Klein–Gordon levels of a spinless particle in the sech well, from both sides

In the continuum in two dimensions (ħ = c = 1, unit mass), (E − V)²ψ = (1 − ∇²)ψ with V = −1.2 sech(0.1r). Bound the lowest positive E for |m| = 3 and |m| = 4. Errors are relative to the binding energy 1 − E.

Bounds are rounded outwards (lower ones down, upper ones up). Errors come from the printed numbers.

In each sector, and for any φ(r), completing a square gives 1 − ∇² ≥ M = 1 + φ′ + (2|m| + 1)φ/r − φ². A solution needs (E − V)² ≥ M somewhere, and V ≤ 0, so E ≥ inf L with L = V + √M. From above, a trial energy E < 1 is at or above the level once ⟨(E − V)²⟩ ≥ 1 + ⟨p²⟩ in some state, so any reduced radial function u gives E ≤ ⟨V⟩ + √(1 + ⟨p²⟩ − ⟨V²⟩ + ⟨V⟩²). From a simple start, and with coefficients from convex optimization, each step adds the term that does best and can be rounded and proved in interval arithmetic, with near ties going to the shorter formula. A few of the others, picked by rank, are compared with it, using unrounded and uncertified optima. The tables give L at a few radii, the lower bound's error, and the time to round and prove it. Errors are measured from the middle of a validated node count's interval.

Take |m| = 3.
1. With φ = 0.6, M = 4.2/r + 0.64 and L ≥ 0.144, tightest at r ≈ 5.8.
2. Adding r/(400 + r²) removes 94% of the error. That gain would be 95% as large with r e^(−0.05r) and 24% with r e^(−r). With φ = 0.06 + 39.49r/(400 + r²), M = 0.42/r + 0.9964 + 315.92/(400 + r²) − 4.7388r/(400 + r²) − 1638.4401r²/(400 + r²)² and L ≥ 0.1771, tightest at r ≈ 5.4 and 15.
3. Adding r/(100 + r²) removes 95% of the error. That gain would be 99% as large with r e^(−0.5r) and 25% with e^(−0.1r). The constant drops out. With φ = 38.24r/(400 + r²) + 1.765r/(100 + r²), M = 1 + 14.12/(100 + r²) + 305.92/(400 + r²) − 6.645225r²/(100 + r²)² − 134.9872r²/((100 + r²)(400 + r²)) − 1538.7776r²/(400 + r²)² and L ≥ 0.17902, tightest at r ≈ 5.6 and 11.
4. Adding r/√(25 + r²) removes 76% of the error. That gain would be 90% as large with r/(25 + r²) and under 1% with a constant. With φ = 38.28r/(400 + r²) + 2.06r/(100 + r²) − 0.01778r/√(25 + r²), φ′ + 7φ/r = 76.56(1600 + 3r²)/(400 + r²)² + 4.12(400 + 3r²)/(100 + r²)² − 0.01778(200 + 7r²)/(25 + r²)^(3/2) and L ≥ 0.179098, tightest at r ≈ 5.6 and 9.6.
A node count gives 0.1791225 < E < 0.1791226.
step | L(3) | L(4.4) | L(6) | L(7.8) | L(10) | error | time
1 | 0.280 | 0.170 | 0.145 | 0.176 | 0.252 | 4.3% | 20 ms
2 | 0.1884 | 0.1783 | 0.1775 | 0.1800 | 0.1815 | 0.25% | 70 ms
3 | 0.17961 | 0.17915 | 0.17903 | 0.17915 | 0.17906 | 0.012% | 0.1 s
4 | 0.179193 | 0.179129 | 0.179102 | 0.179128 | 0.179107 | 0.0030% | 0.2 s
u = r^(7/2) e^(−0.62r) has ⟨p²⟩ = 0.3844, ⟨V⟩ ≈ −0.9798 and ⟨V²⟩ ≈ 0.9755, so the root is about 1.1700 and E ≤ 0.191 (1.4%). u = r^(7/2) e^(−1.18√(r² + 100)) has ⟨p²⟩ ≈ 0.3865737, ⟨V⟩ ≈ −0.9947235 and ⟨V²⟩ ≈ 0.9980679, so the root is about 1.1738742 and E ≤ 0.179151 (0.0035%). The Schrödinger level, near 0.1974 with its rest mass, is too high by about 2.2%.

Take |m| = 4.
1. With φ = 0.7, M = 6.3/r + 0.51 and L ≥ 0.23, tightest at r ≈ 6.8.
2. Adding r/(400 + r²) removes 95% of the error. That gain would be 94% as large with r e^(−0.05r). With φ = 0.07 + 39.46r/(400 + r²), M = 0.63/r + 0.9951 + 394.6/(400 + r²) − 5.5244r/(400 + r²) − 1636.0116r²/(400 + r²)² and L ≥ 0.2602, tightest at r ≈ 6.2 and 15.
3. Adding r e^(−0.5r) removes 97% of the error. That gain would be 98% as large with r/(100 + r²). With φ = 0.14 + 36.394r/(400 + r²) − 0.10528r e^(−0.5r), M = 1.26/r + 0.9804 − 1.0528e^(−0.5r) + 0.0821184r e^(−0.5r) + 363.94/(400 + r²) − 10.19032r/(400 + r²) − 0.0110838784r²e^(−r) + 7.66312064r²e^(−0.5r)/(400 + r²) − 1397.311236r²/(400 + r²)² and L ≥ 0.261651, tightest at r ≈ 4.6 and 7.2.
A node count gives 0.2616963 < E < 0.2616964.
step | L(3) | L(5.2) | L(6.8) | L(8.7) | L(10) | error | time
1 | 0.468 | 0.258 | 0.231 | 0.256 | 0.290 | 4.3% | 20 ms
2 | 0.2808 | 0.2612 | 0.2604 | 0.2621 | 0.2627 | 0.20% | 70 ms
3 | 0.26379 | 0.261668 | 0.261654 | 0.261684 | 0.261693 | 0.0061% | 0.2 s
u = r^(9/2) e^(−0.69r) has ⟨p²⟩ = 0.4761, ⟨V⟩ ≈ −0.93710 and ⟨V²⟩ ≈ 0.89460, so the root is about 1.20816 and E ≤ 0.2711 (1.3%). u = r^(9/2) e^(−1.2√(r² + 100)) has ⟨p²⟩ ≈ 0.4741221, ⟨V⟩ ≈ −0.9483478 and ⟨V²⟩ ≈ 0.9092069, so the root is about 1.2100739 and E ≤ 0.261727 (0.0042%).

Without the node counts, the best bounds above put the step from one of these levels to the next between 0.08250 and 0.08263.